Sum-rule bounds on the frontier π polarizability of the guanine radical cation

The guanine radical cation, C₅H₅N₅O⁺, has the SMILES Nc1nc2[nH]cnc2c(=O)[nH]1 when neutral, whose order numbers its heavy atoms. It is held planar, with these (y, z) in Å: N1 (0.53, 2.82), C2 (0.14, 1.55), N3 (1.13, 0.61), C4 (0.69, −0.63), N5 (1.43, −1.78), C6 (0.54, −2.82), N7 (−0.74, −2.42), C8 (−0.68, −1.09), C9 (−1.74, −0.09), O10 (−2.94, −0.25), N11 (−1.18, 1.24), H on N1 (1.53, 3.01), H on N1 (−0.11, 3.60). The other hydrogens lie on the outer bisectors, with N–H = 1.01 Å and C–H = 1.09 Å. Ĥ is the Coulomb Hamiltonian of 7 of its 13 valence π electrons (70 electrons in all are frozen) in 8 orbitals: π₄² π₅² π₆² π₇¹ of Hartree–Fock (ROHF) in 6-31G, and the 4 virtual π combinations closest to the STO-3G space. Its rounded integrals define a finite-basis problem, not the continuum one. Energies are in Eh, with totals counted from E(ROHF) = −538.872 Eh. The spin-averaged Fock levels are π₄ −0.636 (26% on N7), π₅ −0.618 (32% on N11), π₆ −0.607 (27% on N1), π₇ −0.361 (30% on C8), π₈ −0.003 (38% on C2), π₉ 0.015 (33% on C9), π₁₀ 0.084 (27% on C6) and π₁₁ 0.202 (23% on C8). Percentages are uncertified weights of orbitals on atoms and, below, of vectors in excitations i → a of the ROHF determinant (only the largest are listed).

ψ is the lowest of 2352 ²A″ states (in Cs). An excited state n, at ω above it, has strength s = |⟨n|Z|ψ⟩|², where Z sums the electrons' coordinates. Bound α_zz = 2Σs/ω, and likewise α_yy, in atomic units, from the sums m_k = Σsωᵏ, which are expectation values in ψ, and a sharp floor under ω. Bounds are rounded outwards. Widths are taken from the printed bounds; other table entries, intermediate steps and diagnostics use unrounded values.

Z takes ψ into 2351 excited ²A″ states, as 30% π₄ → π₇, 18% π₇ → π₈ and 13% π₆ → π₈. The lowest (46% π₆ → π₇) has ω ≥ Δ = 0.122. Both ψ and Δ come from an untimed diagonalization, and are then verified. The sums are m₀ = 9.98944, m₁ = 3.18750, m₂ = 1.21458 and m₃ = 0.568800. Putting every ω at Δ gives Unsöld's α_zz ≤ 2m₀/Δ = 19.979/0.122 ≈ 164. The mean is a₁ = m₁/m₀ = 0.31909, so by convexity α_zz ≥ 19.979/0.31909 ≈ 62.6. With the variance b₁² = m₂/m₀ − a₁² ≈ 0.01977, the worst case is a 2×2 matrix with elements a₁, b₁ and a* that has one level at Δ. That needs a* = 0.122 + 0.01977/(0.31909 − 0.122) ≈ 0.2223, so α_zz ≤ 19.979/(0.31909 − 0.01977/0.2223) ≈ 86.9. From m₃ the true element is a₂ ≈ 0.5987, and 19.979/(0.31909 − 0.01977/0.5987) ≈ 69.8 is a lower bound again. In general the sums through m_2k fix k Lanczos steps, and α_zz = 2m₀/(a₁ − b₁²/(a₂ − b₂²/…)). As the derivatives of 1/ω alternate in sign, this is too low when cut off after a_k (Gauss), and too high when closed by the a* that puts a pole at Δ (Radau):
k | a_k | b_k | a* | α_zz ≥ | ≤ | width/middle
1 | 0.3191 | 0.1406 | 0.2223 | 62.6 | 86.9 | 33%
2 | 0.5987 | 0.3783 | 0.5022 | 69.8 | 78.1 | 11%
3 | 0.9467 | 0.4095 | 0.4992 | 72.6 | 75.5 | 3.9%
4 | 1.191 | 0.5473 | 0.5547 | 73.41 | 74.40 | 1.3%
5 | 1.306 | 0.6577 | 0.6976 | 73.64 | 74.05 | 0.56%
6 | 1.514 | 0.7682 | 0.8447 | 73.74 | 73.93 | 0.26%
7 | 1.656 | 0.8280 | 0.9672 | 73.792 | 73.878 | 0.12%
8 | 1.877 | 0.8585 | 0.9319 | 73.816 | 73.856 | 0.054%
9 | 2.091 | 0.9153 | 0.8449 | 73.825 | 73.844 | 0.026%

The 9 steps take 42 ms. At k = 2, Gauss puts the rounded strengths 8.516 at 0.261 and 1.473 at 0.657, and Radau 2.034 at 0.122, 7.673 at 0.348 and 0.281 at 0.950. The uncertified spectrum's main lines are 1.25 at 0.164 (55% π₄ → π₇), 3.05 at 0.238 (58% π₇ → π₈) and 2.09 at 0.388 (31% π₅ → π₉). Radau's pole at Δ gives 43% of its bound, but the real level only 0.18% of α_zz. The upper side has 51% of the unrounded slack. The oscillator strengths sum to 2m₁ = 6.38, against 7 active electrons.

Y takes ψ into 2351 excited ²A″ states, as 24% π₇ → π₉, 20% π₅ → π₈ and 12% π₆ → π₁₀. The lowest (46% π₆ → π₇) has ω ≥ Δ = 0.122. Here m₀ = 7.166, so α_yy ≤ 14.33/0.122 ≈ 118, and then:
k | a_k | b_k | a* | α_yy ≥ | ≤ | width/middle
1 | 0.4074 | 0.1326 | 0.1836 | 35.1 | 46.0 | 27%
2 | 0.5619 | 0.3576 | 0.4600 | 38.1 | 41.5 | 8.5%
3 | 0.8691 | 0.4167 | 0.5464 | 39.2 | 40.5 | 3.3%
4 | 1.101 | 0.5531 | 0.6738 | 39.66 | 40.15 | 1.2%
5 | 1.261 | 0.6472 | 0.8356 | 39.82 | 40.05 | 0.58%
6 | 1.531 | 0.7701 | 0.9751 | 39.902 | 40.001 | 0.25%

By each table's last row, the difference α_zz − α_yy lies in [33.824, 33.942], and its sign is settled at k = 1. At a frequency ν < 0.122, 2/ω becomes 1/(ω − ν) + 1/(ω + ν). At k = 9, the ν² coefficient of α_zz lies in [1531, 1548], and α_zz(ν) in:
ν | k = 1 | k = 2 | k = 9
0.037 | [63.4, 92.7] | [71.1, 82.0] | [76.011, 76.059]
0.073 | [66.0, 118.6] | [75.4, 98.7] | [83.57, 83.92]
0.11 | [71.0, 329.3] | [84.1, 227.9] | [104.1, 113.4]